At which order in the interaction does each density-matrix bound fail? H₃PCl⁺, (8e, 8o)

The model geometry is C3v, with these bond lengths in Å: P–Cl 1.96; each P–H 1.40. Angle: H1–P–H2 108°. H is the Coulomb Hamiltonian of 8 electrons in the 8 active orbitals of a ¹A′ CASSCF/cc-pVDZ solution, with 13 inner orbitals (10 a′, 3 a″) kept full. The orbitals listed are the canonical Hartree–Fock orbitals of this H. This finite model is defined by its integrals in double precision, and its lower bounds say nothing about the continuum.

Orbitals (Cs labels; main atomic weights):
1 (a′): σ(P–Cl, P–H); P 3s 57%, H 1s 27%
2 (a′): σ(P–Cl); Cl 3p 55%, P 3p 32%
3 (a′): σ(P–H1); P 3p 47%, H1 1s 33%
4 (a″): σ(P–H2, P–H3); H2/H3 1s 49%, P 3p 47%
5 (a′): σ*(P–Cl); Cl 3p 30%, P 3s 24%, P 3p 17%, non-valence 10%
6 (a′): σ*(P–Cl, P–H); H 1s 44%, P 3p 27%, non-valence 12%
7 (a′): σ*(P–H1); P 3p 43%, H1 1s 32%
8 (a″): σ*(P–H2, P–H3); H2/H3 1s 49%, P 3p 43%

The determinant Φ with occupations |22220000⟩ lies at −801.7150 hartree. E is H's lowest singlet eigenvalue, in millihartree (mEh) from there, and −E will be called the correlation energy. Now let F be Φ's Fock operator and H(λ) = F + λ(H − F), with integrals again in double precision. E(λ) is its lowest singlet eigenvalue minus ⟨Φ|H(λ)|Φ⟩. How do the lower bounds on E(λ)/λ² depend on λ?

Energy bounds are rounded outwards (lower ones down, upper ones up). The gaps and percentages that follow come from the printed numbers.

⟨H⟩ is linear in the one- and two-electron density matrices (the moments), so its minimum under conditions that every state obeys is a lower bound, here certified in interval arithmetic. The minimizing moments are called the optimum. With annihilators a, occupations n = a†a and their total N, ⟨B†B⟩ ≥ 0 for any linear combination B of monomials aa (D), a†a† (Q) or a†a (G). For aaa (T1) or a†aa (T2), the three-electron terms cancel in ⟨B†B + BB†⟩ ≥ 0. The moments are spin-invariant, and obey the sum rules ⟨X(N − 8)⟩ = ⟨XS_z⟩ = 0 for X = 1 or a†a.

The orbital energies are −1165, −841, −835, −835, 47, 276, 284, 284 mEh. As λ → 0, E/λ² tends to the MP2 energy. In it, moving electrons i,j → a,b gives −c(x² + y² − xy)/Δ, with the repulsion integrals x = (i,a|j,b) and y = (i,b|j,a), the rise Δ in orbital energies, and c = 1, 2 or 4 orderings of the indices. The largest terms are:
2,2 → 5,5: (2,5|2,5) = 87, so −87²/1776 = −4.3
3,3 → 7,7: (3,7|3,7) = 91, so −91²/2238 = −3.7
4,4 → 8,8: (4,8|4,8) = 91, so −91²/2238 = −3.7
1,3 → 5,7: (1,5|3,7) = −40 and (1,7|3,5) = −22, so −4×(40² + 22² − 40×22)/2331 = −2.1
1,4 → 5,8: (1,5|4,8) = −40 and (1,8|4,5) = −22, so −4×(40² + 22² − 40×22)/2331 = −2.1
3,4 → 7,8: (3,7|4,8) = 34 and (3,8|4,7) = 27, so −4×(34² + 27² − 34×27)/2238 = −1.7
1,4 → 6,8: (1,6|4,8) = 37 and (1,8|4,6) = 27, so −4×(37² + 27² − 37×27)/2560 = −1.7
From unrounded integrals, all terms add up to −41.63 (uncertified).

Bounds on E/λ², from above by the numerically exact full-CI state Ψ, with each gap as a share of that correlation energy. Pauli caps each spin orbital at one electron, and – was not solved.
λ | weight of Φ | upper | D+Pauli | DQ | DG | DQG | DQG+T1 | DQG+T1+T2
1/32 | 0.99998 | −42.037 | −40086 (95259%) | −166.7 (297%) | −51.17 (22%) | −49.12 (17%) | −43.331 (3.1%) | –
1/16 | 0.99992 | −42.454 | −20244 (47585%) | −166.9 (293%) | −51.70 (22%) | −49.63 (17%) | −43.747 (3.0%) | –
1/8 | 0.9997 | −43.3168 | −10314 (23711%) | −167.3 (286%) | −52.78 (22%) | −50.67 (17%) | −44.607 (3.0%) | −43.3173 (0.0012%)
1/4 | 0.9986 | −45.1612 | −5337 (11718%) | −168.3 (273%) | −55.09 (22%) | −52.90 (17%) | −46.450 (2.9%) | −45.1631 (0.0042%)
1/2 | 0.9934 | −49.4169 | −2832 (5631%) | −171.3 (247%) | −60.44 (22%) | −58.06 (17%) | −50.750 (2.7%) | −49.4271 (0.021%)
1 | 0.959 | −61.2397 | −1606 (2522%) | −185.5 (203%) | −75.48 (23%) | −72.46 (18%) | −63.136 (3.1%) | −61.3165 (0.13%)
2 | 0.466 | −122.25 | −1131 (825%) | −734 (500%) | −149.3 (22%) | −143.6 (17%) | −129.41 (5.9%) | −124.39 (1.8%)
−1/2 | 0.9965 | −36.0927 | −4806 (13216%) | −167.3 (364%) | −43.73 (21%) | −41.97 (16%) | −37.430 (3.7%) | −36.0971 (0.012%)
−1 | 0.989 | −31.9409 | −2766 (8560%) | −229.8 (619%) | −38.55 (21%) | −37.04 (16%) | −33.334 (4.4%) | −31.9567 (0.049%)
seconds at λ = 1 | – | – | 0.1 | 0.1 | 0.3 | 0.4 | 0.9 | 6.3

If a gap in E goes as λᵖ, then doubling λ multiplies the gap in E/λ² by 2ᵖ⁻².
conditions | λ | p
D+Pauli | 1/32 to 1/16 | 2 + log₂(20201.546/40043.963) = 1.0
DQ | 1/32 to 1/16 | 2 + log₂(124.446/124.663) = 2.0
DG | 1/32 to 1/16 | 2 + log₂(9.246/9.133) = 2.0
DQG | 1/32 to 1/16 | 2 + log₂(7.176/7.083) = 2.0
DQG+T1 | 1/32 to 1/16 | 2 + log₂(1.293/1.294) = 2.0
DQG+T1+T2 | 1/4 to 1/2 | 2 + log₂(0.0102/0.0019) = 4.4
To judge by these couplings: D+Pauli fails already at first order; DQ, DG, DQG and DQG+T1 get the second-order (MP2) term wrong; DQG+T1+T2 has an error that falls much faster than λ².

An eigenvalue is the least value of a condition's mean square over B with coefficients of norm 1. These are uncertified, like the moments below (– if above −10⁻⁵).
λ | 1/8 | 1/4 | 1/2 | 1 | 2 | −1/2 | −1
G at the DQ optimum | −0.012 | −0.046 | −0.18 | −0.68 | −3.0 | −0.14 | −0.56
T1 at the DQG optimum | −0.00006 | −0.00028 | −0.0013 | −0.0077 | −0.088 | −0.00073 | −0.0023
T2 at the DQG optimum | −0.00011 | −0.00047 | −0.0022 | −0.013 | −0.12 | −0.0012 | −0.0037

At λ = 1/4, the DQ optimum violates G, for example on orbitals 1 [σ(P–Cl, P–H)] and 3 [σ(P–H1)]. Take B₁ = a†₁↑a₃↑ and B₂ = a†₃↓a₁↓.
rounded mean of | Ψ | DQ
B₁†B₁ = (1−n₁↑)n₃↑ = n₃↑ − n₁↑n₃↑ | 0.0002 | −0.0001
B₂†B₂ = n₁↓(1−n₃↓) = n₁↓ − n₁↓n₃↓ | 0.0004 | −0.0001
B₁†B₂ = a†₃↑a₁↑a†₃↓a₁↓ = a†₃↑a†₃↓a₁↓a₁↑ | 0.0001 | 0.0012
The last column's −0.0001 for B₁ is already impossible, and the cross term makes it worse. For B = B₁ − B₂, ⟨B†B⟩ = −0.0001 − 0.0001 − 2×0.0012 = −0.0026, against 0.0004 in Ψ.

At λ = 1/4, the DQG optimum violates T1, for example on orbitals 1 [σ(P–Cl, P–H)], 7 [σ*(P–H1)] and 8 [σ*(P–H2, P–H3)]. For B = a₈↑a₇↑a₁↓ (braces are anticommutators), {B†, B} = n₁↓n₇↑n₈↑ + (1−n₁↓)(1−n₇↑)(1−n₈↑) = 1 − n₁↓ − n₇↑ − n₈↑ + n₁↓n₇↑ + n₁↓n₈↑ + n₇↑n₈↑ has the mean 0.00014 in Ψ, but −0.00006 in that optimum.

At λ = 1/4, the DQG optimum violates T2, for example on orbitals 1 [σ(P–Cl, P–H)], 3 [σ(P–H1)] and 4 [σ(P–H2, P–H3)]. Take B₁ = a†₃↓a₄↑a₁↑ and B₂ = a†₁↓a₄↑a₃↑.
rounded mean of | Ψ | DQG
{B₁†, B₁} = n₁↑(1−n₃↓)n₄↑ + (1−n₁↑)n₃↓(1−n₄↑) = n₃↓ − n₁↑n₃↓ + n₁↑n₄↑ − n₃↓n₄↑ | 0.00027 | 0.00025
{B₂†, B₂} = (1−n₁↓)n₃↑n₄↑ + n₁↓(1−n₃↑)(1−n₄↑) | 0.00014 | −0.00002
{B₁†, B₂} = −[n₄↑ + (1−n₄↑)]a†₁↑a†₁↓a₃↓a₃↑ = −a†₁↑a†₁↓a₃↓a₃↑ | −0.00011 | −0.00013
The last column's −0.00002 for B₂ is already impossible, and the cross term makes it worse. For B = B₁ + 2B₂, ⟨B†B + BB†⟩ = 0.00025 − 4×0.00002 − 4×0.00013 = −0.00035, against 0.00039 in Ψ.

At λ = 2, the DQ optimum violates G, for example on orbitals 4 [σ(P–H2, P–H3)] and 8 [σ*(P–H2, P–H3)]. Take B₁ = a†₈↑a₄↓ and B₂ = a†₄↑a₈↓.
rounded mean of | Ψ | DQ
B₁†B₁ = n₄↓(1−n₈↑) = n₄↓ − n₄↓n₈↑ | 0.784 | −0.051
B₂†B₂ = (1−n₄↑)n₈↓ = n₈↓ − n₄↑n₈↓ | 0.129 | −0.051
B₁†B₂ = a†₄↓a₈↑a†₄↑a₈↓ = −a†₄↑a†₄↓a₈↓a₈↑ | 0.230 | 0.738
The last column's −0.051 for B₁ is already impossible, and the cross term makes it worse. For B = B₁ − B₂, ⟨B†B⟩ = −0.051 − 0.051 − 2×0.738 = −1.578, against 0.453 in Ψ.

At λ = −1, the DG optimum violates Q, for example on orbitals 2 [σ(P–Cl)], 3 [σ(P–H1)] and 4 [σ(P–H2, P–H3)]. Take B₁ = a†₂↑a†₂↓, B₂ = a†₃↑a†₃↓ and B₃ = a†₄↑a†₄↓.
rounded mean of | Ψ | DG
B₁†B₁ = (1−n₂↑)(1−n₂↓) = 1 − n₂↑ − n₂↓ + n₂↑n₂↓ | 0.0019 | 0.0021
B₂†B₂ = (1−n₃↑)(1−n₃↓) = 1 − n₃↑ − n₃↓ + n₃↑n₃↓ | 0.0019 | 0.0016
B₃†B₃ = (1−n₄↑)(1−n₄↓) = 1 − n₄↑ − n₄↓ + n₄↑n₄↓ | 0.0019 | 0.0016
B₁†B₂ = a₂↓a₂↑a†₃↑a†₃↓ = a†₃↑a†₃↓a₂↓a₂↑ | 0.0006 | −0.0018
B₁†B₃ = a₂↓a₂↑a†₄↑a†₄↓ = a†₄↑a†₄↓a₂↓a₂↑ | 0.0006 | −0.0018
B₂†B₃ = a₃↓a₃↑a†₄↑a†₄↓ = a†₄↑a†₄↓a₃↓a₃↑ | 0.0010 | −0.0015
For B = B₁ + B₂ + B₃, the last column gives ⟨B†B⟩ = 0.0021 + 0.0016 + 0.0016 − 2×0.0018 − 2×0.0018 − 2×0.0015 = −0.0049, against 0.0101 in Ψ.

The DQ gap is 8.7 times the DG gap with repulsion (λ = 1), and 30 times it with attraction (λ = −1).